Stark shift of silanethiol at 100 kV/cm

Treat silanethiol (SMILES [SiH3]S) as a rigid rotor with principal axes a, b and c, ignoring nuclear spin. Its calculated dipole (B3LYP/def2-SVPD) is 0.74 D along the a axis and 0.78 D along the b axis. With no angular momentum about the field, a state is a function of the field's direction n = (x, y, z) in the frame (a, b, c). In GHz, with its rounded rotational constants, a coupling of 0.5034 per D·kV/cm and L = −i n×∇ on the unit sphere,

H = 65.51 L_x² + 6.157 L_y² + 6.024 L_z² − 37.3x − 39.3y.

Bound its lowest eigenvalue E, and how well 100 kV/cm orients the dipole. All claims are about this model, not about experiment.

Bounds, including derived ones and any figure marked "at least", are rounded outwards (lower ones down, upper ones up), and the field term's minimum is rounded down. Gaps and percentages come from the printed bounds.

The field term alone gives E ≥ −54.1829. To use the kinetic energy, take Barta's bound E ≥ min Hψ/ψ with ψ = exp(k·n). The linear part of this local energy is (12.181k_x − 37.3)x + (71.534k_y − 39.3)y, when k_z = 0, and the rest is −65.51(n×k)_x² − 6.157(n×k)_y² − 6.024(n×k)_z². Cancelling the linear part, with k ≈ (3.06, 0.549, 0), proves E ≥ −77.6, worse than before. The better choice k = (1.1, 0.4, 0) has

Hψ/ψ ≈ −23.901x − 10.686y − 0.964x² + 5.301xy − 7.289y² − 17.932z².

Add 17.94(x² + y² + z² − 1), which is zero, and complete the squares:

16.98(x + 0.1561y − 0.704)² + 10.24(y − 0.3397)² + 0.00843z² − 27.534.

Done in exact fractions, this gives E ≥ −27.54.

From above, k = (1.54, 0.47, 0) has |⟨n⟩| = coth 2|k| − 1/(2|k|) = 0.692661, with |k| = 1.61012, and energy (0.692661/1.61012)(6.0905·1.54² + 35.767·0.47² − 37.3·1.54 − 39.3·0.47). Hence E ≤ −23.04.

For a convergent ladder, keep the spherical harmonics up to J, and within the rest replace the field term by its minimum, about −54.1829. That lowers H and leaves only shell J + 1 coupled; higher shells lie above 6.024(J + 2)(J + 3) − 54.1829. At J = 0 the coupled levels solve E = −37.3²/[3(−42.00 − E)] − 39.3²/[3(17.35 − E)], the rest of shell 1 lies at 17.48, and the bound is the least of all these.

J | lower | Ritz (upper) | gap/|E| | time
0 | −53 | 0 | 228% | 4 ms
1 | −33 | −20 | 56% | 4 ms
2 | −23.38 | −23.01 | 1.6% | 5 ms
3 | −23.2204 | −23.2139 | 0.028% | 5 ms
4 | −23.218749 | −23.218684 | 0.00028% | 7 ms
5 | −23.218737 | −23.218735 | 8.6×10⁻⁶% | 8 ms

So the exponentials miss E by 19% from below and 0.77% from above, and the ladder passes them at J = 2 and J = 3. Second-order perturbation theory, −(37.3²/12.181 + 39.3²/71.534)/3 = −45.3, is too low by at least 22. Harmonic libration about the field, with quanta 25.55 and 63.65, gives half their sum less 54.1829, or −9.58, too high by at least 13. Taken alone, the dipole along a gives [−19.176, −19.175] and the dipole along b gives [−6.8820, −6.8819]; their sum is too low by at least 2.8.

E is concave in the field, and its slope against the relative field is −√(37.3² + 39.3²)⟨cos⟩, for the angle between dipole and field. At 99 and 101 kV/cm it is at least −22.89081 and −23.54753, against at most −23.21873 midway. So (−22.89081 + 23.21873)/0.01 ≤ √(37.3² + 39.3²)⟨cos⟩ ≤ (−23.21873 + 23.54753)/0.01, and for silanethiol ⟨cos⟩ lies in [0.6052, 0.6069]. The last Ritz state has ⟨n⟩ = (0.661, 0.208, 0), uncertified, for a dipole along (0.688, 0.725, 0). The next eigenvalue of this H, 12.181 above E without a field, lies in [8.583343, 8.583376] by the last row's matrices, which is 31.8020 to 31.8022 above it.

Gaps and ratios use the printed bounds unless stated. Intermediate decimals and uncertified values are each rounded from full precision. The comparisons with E use the table's best bounds, which are tighter than the worked exponentials'.